The spin of four strongly repelling electrons on a square pyramid

The five sites have one orbital each, and the eight bonds are 1–2–3–4–5, 1–4, 1–5, 2–5 and 3–5. The Hamiltonian is H = −t Σ hᵢⱼ + U Σ nᵢ↑nᵢ↓, where hᵢⱼ = Σσ (c†ᵢσ cⱼσ + h.c.) hops along a bond. Here t = −1, so energies are in units of |t|.

This finite Hubbard model holds four electrons, and E(S) is its lowest energy with total spin S. Which spin does the ground state have at large U, and from which U on can that be proved?

Each U that suffices for the proof is rounded up, and any U up to which a trial state wins is rounded down. Ratios come from the printed numbers.

The one-electron levels are −2, −1.23607, 0 (twice) and 3.23607. The fully polarized state fills the lowest four, for an energy of −3.2361 at any U. There is one hole, and the product of the matrix elements −t is positive around every loop, so Nagaoka's theorem puts that state among the lowest at U = ∞. Let T be the hopping, P project on states with no doubly occupied site, and Q = 1 − P. At U = ∞ only PTP is left.

S | multiplets in P | in Q | lowest of T | lowest of PTP
0 | 10 | 40 | −6.4721 | −2.5616
1 | 15 | 30 | −5.2361 | −2.8136
2 | 5 | 0 | −3.2361 | −3.2361

The quintet wins at U = ∞, and since that state feels no repulsion, its energy E* ≈ −3.2361 is an upper bound at every U. For another spin, let γ be the height of PTP above E*, and κ the depth of T below E*, so that Q(H − E*)Q ≥ U − κ. With B = QTP, the Schur complement shows that this spin lies above E* once U > κ + ‖B(PTP − E*)⁻¹B†‖, and more crudely once U > κ + ‖B‖²/γ. For S = 1 the crude value is about 2.0000 + 14.00/0.4225. Keeping all of QHQ gives the exact U at which the spin passes E*. Each value is rounded up and verified (0.03 s in all), and covers every larger U.

S | κ | γ | ‖B‖² | U that suffices: crude | with the resolvent | with all of QHQ
0 | 3.2360 | 0.6745 | 18.00 | 30.0 | 14.3 | 9.98
1 | 2.0000 | 0.4225 | 14.00 | 35.2 | 15.6 | 12.2

So the ground state is a quintet for every U ≥ 12.2. The crude test asks for 2.9 times that, and the resolvent for 1.28 times. A trial state with S = 1 beats E* at U = 12.1 and below. Uncertified values of E(S) − E*, for the spins that depend on U, are:

U | S = 0 | S = 1
0.5 | −2.791 | −1.733
1 | −2.389 | −1.499
2 | −1.718 | −1.123
5 | −0.598 | −0.484
10 | 0.002 | −0.085
20 | 0.331 | 0.160
50 | 0.535 | 0.316

Other electron numbers N < 5 go the same way.

N | E* | other S | κ | γ | ‖B‖² | U with the resolvent | with all of QHQ
2 | −3.2361 (S = 1) | 0 | 0.7639 | 0.3631 | 13.12 | 11.9 | 7.88
3 | −3.8541 (S = 1/2) | 3/2 | −0.6180 | 0.6180 | 0.00 | 0 | 0